Rydberg blockade on a 26-site patch of the honeycomb lattice, at detuning Δ = 0

26 atoms sit on a triangular grid of spacing 1 (dots are empty):
   .   .   1   .   2   .   .
 .   3   .   4   5   .   6   .
   .   7   8   .   9  10   .
 .  11   .  12  13   .  14   .
   .  15  16   .  17  18   .
19  20   .  21  22   .  23  24
   .   .  25   .  26   .   .
A radius of 2.3 blockades 103 pairs. No such pair may be doubly excited. In units of half the Rabi frequency, H = −Σ σˣᵢ − Δk on the allowed configurations, where k counts excited atoms and Δ = 0. Bound the lowest energy E₀.

Bounds, including those on Hψ/ψ, ⟨k⟩ and the cliques' levels, are rounded outwards (lower ones down, upper ones up). Widths come from the printed bounds.

Keeping the blockade only inside the cliques {1,3,4,7,8}, {2,5,6,9,10}, {11,15,19,20}, {12,13,16,17,21,22}, {14,18,23,24}, {25,26} enlarges the space, which can only lower the energy. Each clique is then a superatom whose drive grows as √size, with lowest level −√6 > −2.45, −√5 > −2.237, −√4 = −2 and −√2 > −1.415, so E₀ ≥ −2.45 − 2×2.237 − 2×2 − 1.415 = −12.339.

Off-diagonal elements are ≤ 0, so E₀ ≥ min Hψ/ψ for any ψ > 0 (Barta). The N(k) configurations with k excitations leave at most F(k) atoms free to be excited. Take ψ = 0.48ᵏ. Then Hψ/ψ (last column) is lowest for an excited set that leaves the most free:
k | N | such a set | its free atoms | F | −k/0.48 − 0.48F ≥
0 | 1 | {} | {1…26} | 26 | −12.48
1 | 26 | {19} | {1…10,12,13,14,16,17,18,21…26} | 22 | −12.65
2 | 222 | {19,24} | {1…10,12,13,16,17,21,22,25,26} | 18 | −12.81
3 | 772 | {3,19,24} | {2,5,6,9,10,12,13,16,17,21,22,25,26} | 13 | −12.49
4 | 1095 | {1,6,19,24} | {12,13,16,17,21,22,25,26} | 8 | −12.18
5 | 568 | {3,16,19,24,26} | {2,5,6,9,10} | 5 | −12.82
6 | 76 | {1,6,11,13,23,25} | {} | 0 | −12.5
So this ψ gives E₀ ≥ −12.82. From above, ψ = 0.4ᵏ weights the rows by N×0.16ᵏ ≈ 1, 4.16, 5.68, 3.16, 0.718, 0.0596, 0.00128. The unrounded weights give ⟨k⟩ ≥ 1.906, so E₀ ≤ −(2/0.4)⟨k⟩ ≤ −9.53.

Now let ψ be any function of k. Barta gives E₀ ≥ −12.54 if every ratio r(k) = ψ(k+1)/ψ(k) has F(k)r(k) ≤ 12.54 − k/r(k−1). Rounding each down:
  r(0) = 12.54/26 → 0.4823
  r(1) = (12.54 − 1/0.4823)/22 → 0.4757
  r(2) = (12.54 − 2/0.4757)/18 → 0.463
  r(3) = (12.54 − 3/0.463)/13 → 0.4661
  r(4) = (12.54 − 4/0.4661)/8 → 0.4947
  r(5) = (12.54 − 5/0.4947)/5 → 0.4865
and finally 12.54 − 6/0.4865 ≈ 0.21 ≥ 0. This is a tridiagonal eigenproblem with squared off-diagonals (k+1)F(k) = 26, 44, 54, 52, 40, 30. Rayleigh's upper bound replaces F(k) by its mean (k+1)N(k+1)/N(k), giving 26, 2²×222/26 ≈ 34.2, 3²×772/222 ≈ 31.3, 4²×1095/772 ≈ 22.7, 5²×568/1095 ≈ 13.0, 6²×76/568 ≈ 4.82.

Or each excited atom brings its own factor:
atoms | neighbours | factor | true occupation ≈
19, 24 | 19: {11,15,20} | 0.66 | 0.28
3, 6 | 3: {1,4,7,8,11} | 0.52 | 0.16
1, 2 | 1: {2,3,4,5,7,8} | 0.52 | 0.10
20, 23 | 20: {11,15,16,19,21,25} | 0.45 | 0.08
25, 26 | 25: {15,16,20,21,22,26} | 0.61 | 0.13
7, 10 | 7: {1,3,4,8,11,12,15,16} | 0.4 | 0.07
11, 14 | 11: {3,7,8,12,15,16,19,20} | 0.48 | 0.04
4, 5 | 4: {1,2,3,5,7,8,9,12,13} | 0.42 | 0.05
15, 18 | 15: {7,8,11,12,16,19,20,21,25} | 0.36 | 0.04
21, 22 | 21: {12,13,15,16,17,20,22,25,26} | 0.36 | 0.05
8, 9 | 8: {1,3,4,5,7,9,11,12,13,15,16} | 0.34 | 0.04
16, 17 | 16: {7,8,11,12,13,15,17,20,21,22,25} | 0.41 | 0.05
12, 13 | 12: {4,5,7,8,9,11,13,15,16,17,21,22} | 0.45 | 0.06
Of the 2760 configurations, none is worse than the first of these three:
  {3,10,12,19,23,25} excited, none free: −1/0.52 − 1/0.4 − 2/0.45 − 1/0.66 − 1/0.61 ≥ −12.023
  {1,10,12,19,23,25} excited, none free: −1/0.52 − 1/0.4 − 2/0.45 − 1/0.66 − 1/0.61 ≥ −12.023
  {1,6,11,13,23,25} excited, none free: −2/0.52 − 1/0.48 − 2/0.45 − 1/0.61 ≥ −12.014
So E₀ ≥ −12.023, against −12.82 with one factor.

Barta's and Rayleigh's bounds, each optimized separately, with parameters counted after symmetry and widths relative to the 9.9054 that driving provably gains:
  ψ(k), from the two tridiagonal eigenvalues (6 parameters): [−12.5355, −9.5798], 30%
  a factor per excited atom (13 parameters): [−11.9726, −9.8579], 21%
  × a function of k (18 parameters, 0.1 s): [−10.8294, −9.8701], 9.7%
  × a factor per free atom (30 parameters, 0.3 s): [−10.1250, −9.9032], 2.2%
  × pair factors at distance 2 in the blockade graph (87 parameters, 2 s): [−10.0201, −9.9039], 1.2%
  eigenvector (all 2760 configurations): [−9.9055, −9.9054]

Elsewhere ψ(k) gives [−5.38, −4.71] at Δ = −4, [−19.89, −15.34] at Δ = 2 and [−121.47, −120.24] at Δ = 20. For large Δ the ends approach −6Δ − 30/Δ and −6Δ − 4.82/Δ.